Resonant atoms and molecules on the body-centred cubic lattice at filling 1

Each site of the infinite body-centred cubic lattice holds any number of atoms a and molecules b, with n = n_a + 2n_b. A site has 8 neighbours.
H = −Σ_⟨ij⟩ K_ij + Σ u_i, with K_ij = a_i†a_j + ½b_i†b_j + h.c. and u = 8n(n − 1) − 8n_b − 4(b†a² + h.c.).
Bound e, the lowest energy per site at mean density ⟨n⟩ = 1.

Bounds and percentage ranges are rounded outwards (lower ends down, upper ends up). Gaps and other percentages come from the printed numbers.

Anderson's bound writes H as a sum of overlapping cluster Hamiltonians h, each at least its lowest level. Single bonds need no chemical potential here. Each h conserves N = Σ n, so small N can be diagonalized (levels at or near the minimum are rounded down, to certified floors). For the tail of large N, h is bounded by a sum of one-site floors, since ±K_ij ≤ n_i + n_j, and b†a² + h.c. ≤ 4n_b + ¼n_a(n_a − 1) gives u ≥ −19n + 7n².
A bond has h = −K₁₂ + (1/8)(u₁ + u₂). On |b, 0⟩, |a, a⟩, |a², 0⟩ (symmetrized) it is [1/2, 0, −½√2; 0, 0, −2; −½√2, −2, 2]. For N = 0…7 the lowest levels are 0, −1, −1.3157, −0.875, 0.308, 2.519, 5.649, 9.703. For whole n the floor is 0.875n² − 3.375n ≥ 3n − 11.5 on each end, so h ≥ 3N − 23, which is at least 1 from N = 8 on. So e ≥ 4 × (−1.3157) ≥ −5.263.

Trial states bound e from above. The best Gutzwiller product of one-site states that was found has probabilities P(0), P(1), … ≈ 0.225, 0.565, 0.195, 0.015, <0.001, … with |⟨a⟩| = 0.87 and |⟨b⟩| = 0.14. From its unrounded amplitudes, on-site energy 2.59255 and hopping −6.15353 give e ≤ −3.560. Products of clusters of 2 sites, holding 1/8 of the bonds, give −3.570. Those of 3 sites, holding 1/6 of the bonds, give −3.574.

In the table, a cluster's bonds first have equal weights within a class, each with its share of its ends. Then each u, n and bond gets its own weight. The chemical potential is optimized for every entry. Sectors up to the listed N are certified one by one, on symmetric states, which hold the lowest level by Perron–Frobenius. Gaps from the reweighted bounds to −3.574 are relative to T = 6.16, the size of the hopping energy in the cluster product.
clusters | sites | N ≤ | states in the largest sector | e ≥ (equal) | e ≥ (reweighted) | gap | seconds
bonds | 2 | 18 | 195 | −5.263 | −5.263 | 27% | 0.2
pairs of adjacent bonds | 3 | 13 | 844 | −4.663 | −4.650 | 17% | 0.5
4-rings | 4, 4 | 16 | 3936 | −4.391 | −4.391 | 13% | 2

For the 4-rings, leaving the weights of n, of u or of the bonds unoptimized gives −4.391, −4.391 or −4.391. With all weights free, also making equivalent sites agree on every P(n) up to n = 4 adds nothing visible. Thus −4.391 ≤ e ≤ −3.574, and the Gutzwiller bound is too high by 0.22% to 14% of T.

With the hopping scaled by s, using reweighted 4-rings:
s | e ≥ | Gutzwiller e ≤
1/4 | −0.359 | −0.048
1/2 | −1.397 | −0.868
3/4 | −2.801 | −2.103
5/4 | −6.091 | −5.159
3/2 | −7.862 | −6.848
2 | −11.533 | −10.397
As e is concave in s, the true hopping energy at s = 1 is at least (−11.533 + 3.574)/1 = −7.959 and at most (−3.574 + 1.397)/0.5 = −4.354.